Two spinless fermions on a ring with two barriers

Two spinless fermions (ħ = m = 1) move in the continuum on a ring of circumference 4, with −2 ≤ x ≤ 2, in the potential v(x) = 0.2χ[−1.5, −0.5] + 2χ[0.75, 1.25], where χ is 1 on its interval and 0 elsewhere. They have the Rydberg-dressed repulsion w(r) = 0.5/[1 + r⁶] along the chord r = (4/π)|sin(πΔx/4)|. E is the lowest level without flux. What does a flux Φ of half a quantum do?

Bounds, including those on w and one-particle levels, are rounded outwards (lower ones down, upper ones up). Tabulated gaps come from the printed numbers.

The lowest one-particle levels are:
Φ | orbital | free wavenumber | energy to first order in v | certified at least
0 | 1 | 0 | 0 + 0.300 | 0.227
0 | 2, 3 | ±(1/2)π | 1.234 + 0.300 ± 0.257 | 1.275, 1.764
0 | 4, 5 | ±π | 4.935 + 0.300 ± 0.159 | 5.070, 5.426
½ | 1, 2 | ±(1/4)π | 0.308 + 0.300 ± 0.199 | 0.407, 0.699
½ | 3, 4 | ±(3/4)π | 2.776 + 0.300 ± 0.181 | 2.893, 3.282
Dropping w gives E ≥ 0.227 + 1.275 = 1.502, and w ≥ w(4/π) ≥ 0.095 raises that to 1.597.

A preliminary trial state gives E ≤ 1.7. Bazley's inequality w ≥ P[P(w + c)⁻¹P]⁻¹P − c holds for any projection P and shift c > 0. If P keeps the orbital products with energy under the cutoff 1.7 + c, all others stay at or above 1.7, and a finite matrix gives the bound. For the orbitals (1,2) alone, ⟨w⟩ ≈ 0.313 − 0.120 ≈ 0.193 would become 1/2.728 − 0.2 ≈ 0.167 at c = 0.2. The cutoff 1.9 keeps one state and gives 1.669. The final trial state's main configurations in the first eight orbitals have these uncertified weights.
orbitals | energy | in that matrix's lowest state | in the final trial state
(1,2) | 0.227 + 1.275 = 1.502 | 1.0000 | 0.9992
(2,3) | 1.275 + 1.764 = 3.039 | left out | 0.0003
(2,5) | 1.275 + 5.426 = 6.701 | left out | 0.0002
(3,4) | 1.764 + 5.070 = 6.834 | left out | 0.0002
all others | – | under 0.0005 | 0.0001

Rayleigh–Ritz gives upper bounds, and gaps are relative to w's effect, 0.192.
c | cutoff | states | lower | upper | gap | time
0.2 | 1.9 | 1 | 1.669 | 1.697 | 15% | 20 ms
3 | 4.7 | 3 | 1.6921 | 1.6963 | 2.2% | 30 ms
10 | 11.7 | 11 | 1.693731 | 1.693777 | 0.024% | 20 ms
30 | 31.7 | 37 | 1.693743 | 1.693771 | 0.015% | 20 ms
So 1.693743 ≤ E ≤ 1.693771. Even without w, the enclosures of the orbital energies would leave a gap of 2.6×10⁻⁵. The trial state has ⟨w⟩ ≈ 0.188 and largest natural occupations 1.000, 1.000, under 0.001, under 0.001.

The same method encloses the other state.
state | bound without w | main orbitals and weight | lower | upper | minus E
lowest level at Φ = ½ | 1.106 | (1,2), over 99% | 1.302831 | 1.302877 | [−0.390940, −0.390866]
The flux lowers the ground state by between 0.390866 and 0.390940.

Other repulsions give:
w | ground state at Φ = 0 | at Φ = ½ | shift
0.05/[1 + r⁶] | [1.52228, 1.52231] | [1.12656, 1.12662] | [−0.39575, −0.39566]
0.125/[1 + r⁶] | [1.55118, 1.55122] | [1.15628, 1.15633] | [−0.39494, −0.39485]
0.25/[1 + r⁶] | [1.59906, 1.59909] | [1.20549, 1.20555] | [−0.39360, −0.39351]
0.75/[1 + r⁶] | [1.78705, 1.78709] | [1.39874, 1.39880] | [−0.38835, −0.38825]